Quantum bond vibrations in a C₁₈H₁₂ skeleton with one five-membered ring, two six-membered rings and one eight-membered ring

In a Su–Schrieffer–Heeger model without Coulomb terms, 18 π electrons in all, each of spin ½, move on 18 carbon atoms, bonded along 1–2–3–4–5–6–1, 3–14–13–12–11–10–9–4, 5–7–8–9, 11–18–17–16–15–12. The one-electron matrix h has −t on each of the 21 bonds, and each t is the coordinate of its own untruncated oscillator, with the potential (t − 1)²/κ and the quantum ω. In units of an unstrained bond's hopping, κ = 0.6 and ω = 0.1. Enclose the ground energy E, counted from the free oscillators' zero-point energy.

Bounds are rounded outwards (lower ones down, upper ones up), and both terms of a bond's energy are rounded so as to lower it. The tables' gaps come from the printed numbers.

At t = 1, det(x + h) = x¹⁸ − 21x¹⁶ + 180x¹⁴ − 2x¹³ − 819x¹² + 26x¹¹ + 2155x¹⁰ − 128x⁹ − 3342x⁸ + 304x⁷ + 2964x⁶ − 362x⁵ − 1365x⁴ + 196x³ + 256x² − 32x − 9. The occupied Hückel levels are −2.480, −2.187, −1.793, −1.523, −1.283, −1.210, −0.860, −0.688, −0.304, which before rounding give −24.653. A Lewis structure that doubles 1–6, 2–3, 4–5, 7–8, 9–10, 11–18, 12–15, 13–14, 16–17, at t = 1.6, gives E ≤ −9·2.6 = −23.4.

At any geometry the electrons' energy is at least −tr|X|, with X = h − μ, and tr|X| ≤ tr(A + XA⁻¹X)/2 for every matrix A > 0. That is quadratic in the t's, so H lies above a set of softened harmonic oscillators. For μ = 0 and a diagonal A, each atom adds −A/2. A bond gains −ct², with c the mean of 1/A on its two atoms, and its ground energy is −c/(1 − κc) + (ω/2)(√(1 − κc) − 1).
A = 2.1, as in McClelland's bound, gives E ≥ −18·1.05 − 21(0.6667 + 0.0078) = −33.0645. Better, take A = 2 on the twelve atoms with two bonds and 2.4 on the six atoms with three bonds:
seven bonds of type 2–2: c = 1/2, 1 − κc = 7/10, energy −0.7143 − 0.0082
ten bonds of type 2–3: c = 11/24, 1 − κc = 29/40, energy −0.6322 − 0.0075
four bonds of type 3–3: c = 5/12, 1 − κc = 3/4, energy −0.5556 − 0.0067
So E ≥ −(12·2 + 6·2.4)/2 − 7·0.7225 − 10·0.6397 − 4·0.5623 = −32.9037.

From above, relaxing the bonds to t = 1 + κp, with p the bond order, moves the levels to −3.30, −2.95, −2.44, −2.09, −1.75, −1.61, −1.20, −1.03, −0.55, at an elastic cost of 4.614. From the unrounded levels, that determinant gives E ≤ −29.213, and mixing in states with one phonon and one electron–hole pair gives E ≤ −29.274 (30 ms). The unrounded levels' HOMO–LUMO gap goes from 0.450 to 0.902. The tables give upper minus lower bound relative to the upper bound's gain over Hückel, here 4.621. The choice A = |X|, with μ at the Fermi level, makes the inequality exact at one geometry. At the relaxed one its diagonal is 1.86, 1.77, 2.10, 2.00, 2.11, 1.77, 1.75, 1.77, 2.07, 1.64, 2.11, 2.08, 1.76, 1.75, 1.81, 1.83, 1.85, 1.79. The first two rows are worked above, and each later bound is a separate certificate with a full matrix A.
A | E ≥ | gap
a number | −33.0645 | 82%
by number of bonds | −32.9037 | 79%
|X| with every t ≈ 1.35 | −30.299 | 22%
|X| at the relaxed geometry | −29.488 | 4.6%
optimized (40 ms) | −29.483 | 4.5%

At the relaxed geometry the comparison potential touches the true one and is convex, so for classical nuclei that geometry is the global minimum (to 10⁻⁶ in energy). The optimized A leaves frequencies of 0.58 to 0.87 times ω. Against the determinant it loses 0.270, 1.9% of that in the potential's minimum and 98.1% in zero-point energy, while the phonon admixture gains 0.061. Uncertified:
bonds | Hückel p | relaxed t | mean t in the lower bound
1–2 | 0.64 | 1.38 | 1.38
1–6 | 0.69 | 1.42 | 1.41
2–3, 12–15 | 0.63 | 1.39 | 1.38
3–4 | 0.56 | 1.35 | 1.34
3–14 | 0.41 | 1.21 | 1.22
4–5 | 0.57 | 1.36 | 1.35
4–9 | 0.39 | 1.20 | 1.21
5–6 | 0.57 | 1.35 | 1.35
5–7 | 0.47 | 1.24 | 1.25
7–8 | 0.77 | 1.50 | 1.49
8–9 | 0.49 | 1.25 | 1.26
9–10 | 0.70 | 1.46 | 1.44
10–11 | 0.46 | 1.24 | 1.25
11–12 | 0.53 | 1.34 | 1.33
11–18 | 0.61 | 1.38 | 1.37
12–13 | 0.42 | 1.21 | 1.22
13–14 | 0.82 | 1.52 | 1.51
15–16 | 0.65 | 1.39 | 1.39
16–17 | 0.65 | 1.40 | 1.39
17–18 | 0.66 | 1.40 | 1.40

one change | range of relaxed t | E ≥, relaxed A | E ≥, optimized A | E ≤ | gap
ω = 0.03 | as above | −29.297 | −29.296 | −29.232 | 1.4%
ω = 0.3 | as above | −30.036 | −29.993 | −29.379 | 13%
ω = 0.5 | as above | −30.584 | −30.473 | −29.467 | 21%
ω = 1 | as above | −31.954 | −31.588 | −29.642 | 39%
κ = 0.1 | 1.04 to 1.08 | −25.464 | −25.464 | −25.419 | 5.9%
κ = 0.2 | 1.07 to 1.17 | −26.272 | −26.271 | −26.186 | 5.5%
κ = 0.3 | 1.11 to 1.26 | −27.078 | −27.075 | −26.955 | 5.2%
κ = 1.2 | 1.36 to 2.09 | −34.310 | −34.303 | −33.968 | 3.6%
κ = 1.5 | 1.42 to 2.38 | −36.733 | −36.725 | −36.341 | 3.3%